The mean square radius and mean inverse square radius of a valence electron in Hellmann's pseudopotential, for l = 0

One particle moves in the 3D continuum with H = −½∇² + V, where V = −1/r + exp(−2r)/r. Its lowest state with angular momentum l = 0 is ψ, with energy E₀. Enclose the mean square radius ⟨r²⟩ and the mean inverse square radius ⟨1/r²⟩, using trial functions that are exp(−κr) times a polynomial of n terms. Bounds are rounded outwards. Widths are taken from the printed bounds; other table entries, intermediate steps and diagnostics use unrounded values.

The bound τ is rounded up, except where it multiplies another number. The table's energies E and the margin after “within” are rounded up too.

The core term is positive, so V ≥ −1/r, and the second l = 0 level is at least that Coulomb problem's, β = −1/8.

Take the radial trial function φ = (1 + r)g, with g = exp(−r). Averages over the density g²r² are [rᵏ exp(−μr)] = 4(k + 2)!/(2 + μ)^(k + 3). Hφ = hg, with h = −1/r + 1/2 − r/2 + (1/r + 1) exp(−2r). The squared norm is 1 + 3 + 3 = 7, while [(1 + r)h] = −1 − 1/2 − 3/2 + 1/4 + 1/4 + 3/32 = −77/32 = −2.40625 and [h²] = 719/864 ≈ 0.832176. So E ≈ −0.34375, which before rounding leaves the variance σ² ≈ 0.00071821. By Temple and Eckart, φ's angle to ψ has tan θ ≤ τ = σ/(β − E) = 0.026799/0.21875 ≈ 0.123.

A small angle alone does not bound an unbounded A. But expanding ⟨ψ|A|φ⟩ about either state shows that their means differ by at most τ(Δ + Δ_ψ), where Δ and Δ_ψ are the standard deviations of A in φ and ψ. For A = r², φ has ⟨A⟩ = 81/14 ≈ 5.786 and ⟨A²⟩ = 495/7, so Δ = 6.102. The gap limits ψ's spread: Aψ's excited part has the energy ½⟨A′²⟩, so Δ_ψ² ≤ ⟨A′²⟩/(2(β − E)) = 9.143⟨r²⟩. The unknown X = ⟨r²⟩ then obeys X ≤ 6.533 + 0.3704√X, so X ≤ 7.552. From below, A ≥ 0 is enough (Weinhold): ⟨A⟩ ≥ ⟨ψ|A|φ⟩²/5.786 ≥ (5.786 − 0.1225×6.102)²/(5.786(1 + τ²)) ≈ 4.322.

For A = 1/r², whose variance diverges, Hardy's inequality for l = 0 gives A ≤ 8T. For l = 0, the kinetic energy T obeys T/2 − 1/r ≥ −1, so T ≤ 2(H + 1). The error δ = φ − ψ cos θ has ‖δ‖² ≤ τ²/(1 + τ²) = 0.0148 and, by Temple, ⟨δ|H − E₀|δ⟩ = E − E₀ ≤ σ²/(β − E) = 0.003284. So ⟨δ|T|δ⟩ ≤ 2(0.00328 + 0.0148×0.6562) ≈ 0.0260. In φ, ⟨A⟩ = 5/7 ≈ 0.7143, and since √⟨A⟩ is a norm, cos θ √⟨A⟩ in ψ is within 0.456 of 0.8452. That gives [0.15, 1.72].

Each row takes the round κ with the least τ, in a range set by a numerical estimate of ⟨r⟩, with round coefficients up to n = 2 and Ritz vectors beyond, all evaluated in exact rationals. The times leave out the search:
n | κ | ms | E | σ | τ | ⟨r²⟩ in φ | in ψ | ⟨1/r²⟩ in φ | in ψ
1 | 1/2 | 0.4 | −0.319444 | 0.143 | 0.737 | 12.00 | [0.0, 37.3] | 0.5000 | [0.0, 14.5]
2 | 1 | 0.7 | −0.343750 | 0.0268 | 0.123 | 5.786 | [4.32, 7.56] | 0.7143 | [0.15, 1.72]
3 | no smaller τ found | – | – | – | – | – | – | – | –
4 | 1 | 3 | −0.344273 | 0.00704 | 0.0321 | 5.822 | [5.40, 6.28] | 0.7609 | [0.565, 0.986]
6 | 4/5 | 6 | −0.344277 | 0.00409 | 0.0187 | 5.812 | [5.57, 6.08] | 0.7607 | [0.643, 0.888]
8 | 4/3 | 8 | −0.344280 | 0.00122 | 0.00556 | 5.811 | [5.73, 5.89] | 0.7604 | [0.724, 0.798]
12 | 7/5 | 140 | −0.344280 | 5.78×10⁻⁶ | 2.64×10⁻⁵ | 5.81125 | [5.81090, 5.81161] | 0.76039 | [0.76021, 0.76057]

The last intervals are 0.012% and 0.047% of their middles wide. Finite differences (uncertified) give ⟨r²⟩ = 5.811 and ⟨1/r²⟩ = 0.7604, and the rest of the spectrum from −0.104, so β keeps 91% of the gap. The worked φ's true tan θ is 0.025, against 0.13. For ⟨r²⟩, the true Δ_ψ is 6.47, against the last row's bound of 7.29.